Weighted clusters for the spin-3/2 bilinear-biquadratic model on the honeycomb lattice, b = 0.75

Spins 3/2 sit on the infinite honeycomb lattice. Its 2D cell has two sites (A1, A2), and A2(−1,0) is A2 shifted by (−1,0) cells. Each cell's three bonds are equivalent, with J = 1: A1–A2, A1–A2(−1,0), A1–A2(0,−1).
H = Σ J [Sᵢ·Sⱼ + b (Sᵢ·Sⱼ)²] counts each bond once, with b = 0.75 and ħ = 1. Bound the ground-state energy per site, e.

Bounds are rounded outwards (lower ones down, upper ones up). Unless stated otherwise, gaps and percentages come from the printed numbers.

Let c be the mean of ⟨S·S⟩ over the bonds and q that of ⟨(S·S)²⟩ over the bonds. Then e = 1.5 c + 1.125 q. One bond has S·S = −15/4, −11/4, −3/4, 9/4 at total spin 0, 1, 2, 3, with levels 6.796875, 2.921875, −0.328125, 6.046875. Term by term, e ≥ −(3/2) × 0.328125 > −0.4922.

Any state bounds e from above. These repeat a unit along the given cell vectors, perhaps with commuting or disjoint gates on top, so that interval arithmetic can evaluate them on the infinite lattice.
optimized unit | repeated by | e ≤
two unentangled spins | (1,0) (0,1) | 2.8829
one 8-site cluster | (2,−2) (1,1) | 2.4200
one 6-site cluster joined by three 2-site gates | (1,1) (1,−2) | 2.1881

For Anderson's cluster bound, spread one cell's total couplings, 3 for c and 2.25 for q, over the matching terms in a cluster, to make an operator W. Averaged over its symmetry copies, ⟨W⟩ = 2e in the ground state, so e ≥ λ/2 for its lowest eigenvalue λ. The weights can be tuned, and other terms added with weights that cancel over equivalent places, since neither changes that average. These are five of 12 clusters tried with tuned weights, each the best trade-off of bound and simplicity in its size range, except IV, picked as a weaker contrast:
I, A1 with its three neighbours: A1, A2, A2(−1,0), A2(0,−1)
II, A1 with two of its three neighbours and two further sites: A1, A2(−1,0), A2(0,−1), A1(−1,0), A1(0,−1)
III, a bond with its four neighbours: A1, A2, A1(1,0), A1(0,1), A2(−1,0), A2(0,−1)
IV, a hexagon: A1, A2, A1(1,0), A2(1,−1), A1(1,−1), A2(0,−1)
V, A1 with its three neighbours and four further sites: A1, A2, A2(−1,0), A2(0,−1), A1(1,−1), A1(−1,1), A1(−1,0), A1(0,−1)

The table has certified lower bounds on e, with the number of free weights in brackets. The gap is from a row's best bound to the best trial state's energy, relative to 3.0853, that state's depth below the infinite-temperature energy 675/128.
cluster | sites | bonds | equal weights | tuned weights | added pair terms | added four-site terms | gap | seconds
I | 4 | 3 | 1.2143 | none free | none free | none free | 32% | <0.1
II | 5 | 4 | 0.8991 | 0.9765 (2) | 1.1184 (6) | 1.1201 (7) | 35% | 0.2
III | 6 | 5 | 1.1415 | 1.3785 (2) | 1.5118 (4) | 1.5168 (5) | 22% | 0.6
IV | 6 | 6 | 1.2475 | none free | none free | none free | 30% | <0.1
V | 8 | 7 | 1.2769 | 1.4941 (6) | 1.6165 (20) | not run | 19% | 27
On V, tuned weights close 24% of the gap from 1.2769 and added pair terms 13%. The 4 sites of I beat the 5 of II by 0.0942.

Number the sites of V from 1 to 8. Each row's terms share its weight evenly.
for | terms | equal weight | mean in a ground state of that W | tuned weight
c | 1–2 | 3/7 | −0.893 | 0.48
c | 1–3, 1–4 | 6/7 | −1.360 | 1.28
c | 3–6, 4–5 | 6/7 | −1.223 | 0.62
c | 3–7, 4–8 | 6/7 | −1.223 | 0.62
q | 1–2 | 9/28 | 1.361 | 0.32
q | 1–3, 1–4 | 9/14 | 4.098 | 1.19
q | 3–6, 4–5 | 9/14 | 2.432 | 0.37
q | 3–7, 4–8 | 9/14 | 2.432 | 0.37
Equal weights let q be 1.361 on 1–2 but 4.098 on the equivalent 1–3. Tuning gives these two terms the weights 0.32 and 0.60, and both means become 2.847 in a mixture of the tuned W's lowest states. For total Sᶻ = 0, 1, 2, 3, 4, W's lowest levels are 2.9882, 2.9882, 3.1021, 3.1057, 3.2157, and no other sector goes below the least of them. With these rounded weights, interval Cholesky factorization proves W ≥ 2.9882, so e ≥ 1.4941.

That optimum still tells apart operators that the lattice makes equivalent. Added terms equalize the sets (a) and (b) in turn, each the best of up to four tried, using ten of the 14 further free weights.
set | added terms | mean just before its turn | weight
(a) | S·S on 1–5, 1–6 | −0.023 | 0.037
(a) | S·S on 1–7, 1–8 | −0.023 | 0.037
(a) | S·S on 2–3, 2–4 | −0.972 | −0.062
(a) | S·S on 3–4 | −0.345 | 0.036
(a) | S·S on 5–8, 6–7 | −2.721 | −0.048
(a) | S·S on 7–8 | −0.056 | 0
(b) | (S·S)² on 1–5, 1–6 | 5.542 | −0.039
(b) | (S·S)² on 1–7, 1–8 | 5.551 | −0.038
(b) | (S·S)² on 2–3, 2–4 | 5.695 | 0.036
(b) | (S·S)² on 3–4 | 5.517 | −0.008
(b) | (S·S)² on 5–8, 6–7 | 6.382 | 0.049
(b) | (S·S)² on 7–8 | 5.623 | 0
The eight earlier weights are now 0.49, 1.457, 0.527, 0.526, 0.361, 1.048, 0.42, 0.421. With this rounding, W ≥ 3.2314, so e ≥ 1.6157, a gain of 0.1216. With unrounded weights, the two steps bring 86% and 14% of the gain. The table's 1.6165 comes from a separate certificate, with all 20 free weights tuned to seven decimals.

The best lower bound is the table's entry for V with added pair terms, whose certificate isn't printed. So 1.6165 ≤ e ≤ 2.1881, which is 0.6948 to 1.2664 below the unentangled state's 2.8829. Diagonalizing 10 sites with periods (2,−3) (1,1) gives an uncertified 1.8327.
uncertified mean | optimum of cluster V | best trial state | difference × coefficient in e
c | −1.1167 | −0.9183 | 0.2976
q | 2.9258 | 3.1694 | 0.2741
The last column adds up to 0.5717, which differs from cluster V's gap of 0.5716 owing to rounding.

Retuning cluster III, without added terms, at other values of b gives these bounds, beside its uncertified means:
b | e ≥ | c | q
0.15 | −2.1730 | −2.72 | 8.47
0.35 | −0.4373 | −1.47 | 3.37
0.55 | 0.5041 | −1.31 | 2.99
0.95 | 2.1903 | −0.95 | 2.53
1.15 | 2.9144 | −0.81 | 2.40
1.55 | 4.3504 | −0.81 | 2.39
Used as a trial state at another b, the original ground state has energy e + (1.5 q)(b − 0.75), which can't be below that row's bound. Since e ≤ 2.1881, b = 1.55 gives q ≥ (4.3504 − 2.1881)/1.2 ≥ 1.801 and b = 0.35 gives q ≤ (−0.4373 − 2.1881)/(−0.6) ≤ 4.376.